Contact forces on a line: energy bounds for AAABC with masses 3 : 4 : 1

Particles on a continuous line, at zero total momentum, have H = Σpᵢ²/2mᵢ − Σgᵢⱼ δ(xᵢ − xⱼ), with ħ = 1, masses m_A = 3, m_B = 4 and m_C = 1, and couplings g_AA = 0, g_AB = 3, g_AC = 0 and g_BC = 2. Like particles are bosons. Bound the bottom E of the spectrum of AAABC, and test its stability.

Bounds given as decimals are rounded outwards (lower ones down, upper ones up), and decimal values of ε down. Percentages come from the printed numbers.

Pairs. If the kinetic energy is shared out as Σaᵢⱼpᵢⱼ², with pᵢⱼ conjugate to xᵢ − xⱼ, each attractive pair contributes at least −g²/4a. With μ the reduced mass, the naive a = 1/(8μ) drops the pairs' overall motion, and Hall and Post's a = (mᵢ + mⱼ)/(2μΣm) does not. Their optimized version also mixes spectators' momenta into each pᵢⱼ (particles are numbered alphabetically). Percentages are gaps to the best upper bound, relative to its size.
The attractive pairs AB and BC get a = (7/96, 5/32) and E ≥ 3 × (−216/7) − 32/5 = −3464/35 (281%), or a = (7/48, 25/112) and E ≥ 3 × (−108/7) − 112/25 ≥ −50.77 (95%). With p₁₄ = (p₁ − p₄)/2 − (46/159)(p₂ + p₃) − (34/159)p₅ and p₄₅ = (p₄ − p₅)/2 + (105/223)(p₁ + p₂ + p₃), the shares can be a = (0.2674, 0.5579), rounded down, and E ≥ −27.04 (4.0%).

Orderings. Cut space into the orderings of the particles, and split each contact's g into shares y and y′ for the two orderings that meet there. In one ordering, give the particles numbers u that step up by y from left to right. Completing the squares |∂ᵢΨ + 2mᵢuᵢΨ|², with Σmu shifted to 0, absorbs those shares and leaves the energy ε = −2[Σmu² − (Σmu)²/Σm], so E ≥ min ε. One choice is y = g/2. Another is Barta's, 2mᵢuᵢ = −∂ᵢ ln ψ for ψ = exp(−Σκᵢⱼ|xᵢ − xⱼ|) with κ = μg, and then ε is ψ's local energy. Mirror images are counted together.
Here κ = 0 (AA), 36/7 (AB), 0 (AC) and 8/5 (BC).
ordering | ε for y = g/2 | 2mu from ψ | its ε
AAABC | −565/28 | −36/7, −36/7, −36/7, 484/35, 8/5 | −1882/49
AAACB | −40/7 | −36/7, −36/7, −36/7, −8/5, 596/35 | −50.76
AABAC | −306/7 | −36/7, −36/7, 124/35, 36/7, 8/5 | −16.08
AABCA | −220/7 | −36/7, −36/7, 124/35, 8/5, 36/7 | −16.08
AACAB | −90/7 | −36/7, −36/7, −8/5, −36/7, 596/35 | −50.76
AACBA | −745/28 | −36/7, −36/7, −8/5, 236/35, 36/7 | −20.19
ABAAC | −279/7 | −36/7, −236/35, 36/7, 36/7, 8/5 | −20.19
ABACA | −279/7 | −36/7, −236/35, 36/7, 8/5, 36/7 | −20.19
ACAAB | −90/7 | −36/7, −8/5, −36/7, −36/7, 596/35 | −50.76
BAAAC | −90/7 | −596/35, 36/7, 36/7, 36/7, 8/5 | −50.76
Halving is limited by AABAC, where u = (0, 0, 3/2, 3, 3) and E ≥ −2[45 − 18²/14] = −306/7 (68%). Barta's choice is limited by AAACB, and gives E ≥ −50.76 (95%).

Best shares. Maximizing min ε, with y + y′ ≥ g at each contact, is a convex problem, whose solution is rounded here. The last column compares its multipliers with the orderings' probabilities in the best one-term trial state, each rounded so that they add up to 1.
ordering | y | ε | probability
AAABC | 0, 0, 2.12, −0.37 | −27.13 | 0.161 / 0.145
AAACB | 0, 0, −0.22, 2.37 | −27.05 | 0.026 / 0.017
AABAC | 0, 1.47, 0.88, −0.24 | −27.02 | 0.216 / 0.260
AABCA | 0, 1.58, 0.49, 0.24 | −27.03 | 0.061 / 0.073
AACAB | 0, −0.11, 0.22, 2.08 | −26.95 | 0.031 / 0.020
AACBA | 0, −0.05, 1.51, 0.92 | −27.17 | 0.044 / 0.048
ABAAC | 0.83, 1.53, 0, −0.08 | −26.97 | 0.212 / 0.239
ABACA | 0.88, 1.42, 0.05, 0.08 | −26.93 | 0.062 / 0.067
ACAAB | 0.01, 0.11, 0, 2.12 | −26.91 | 0.043 / 0.029
BAAAC | 2.17, 0, 0, −0.01 | −26.89 | 0.144 / 0.102
So E ≥ −27.17, and with six decimals in y, E ≥ −27.00 (3.9%, 0.09 s).

Upper bounds. The state exp(−Σ c × gap between neighbours) is continuous if each rate c depends only on the two groups that the gap separates, and an ordering then has weight Π1/c, as does its mirror image.
Barta's ψ has c = 36/7 (A|AABC), 596/35 (B|AAAC), 8/5 (C|AAAB), 72/7 (AA|ABC), 416/35 (AB|AAC), 236/35 (AC|AAB) and 108/7 (BC|AAA), and the weighted mean of its unrounded ε gives E ≤ −866/35. Rates (6.4, 15, 1.8, 11, 12, 7.8, 14) give −25.67, and a sum of six such terms gives −25.99 (10 s).

Result. The same method bounds the fragments, whose energies are the break-up thresholds. For the whole cluster, −27.00 ≤ E ≤ −25.99. The thresholds obey E(AAAB) ≥ −25.21, E(AABC) ≥ −17.99, E(AAB) + E(AC) ≥ −16.22 and E(ABC) + E(AA) ≥ −9.44, and the rest are no lower than the last, so AAABC is stable by at least 0.78.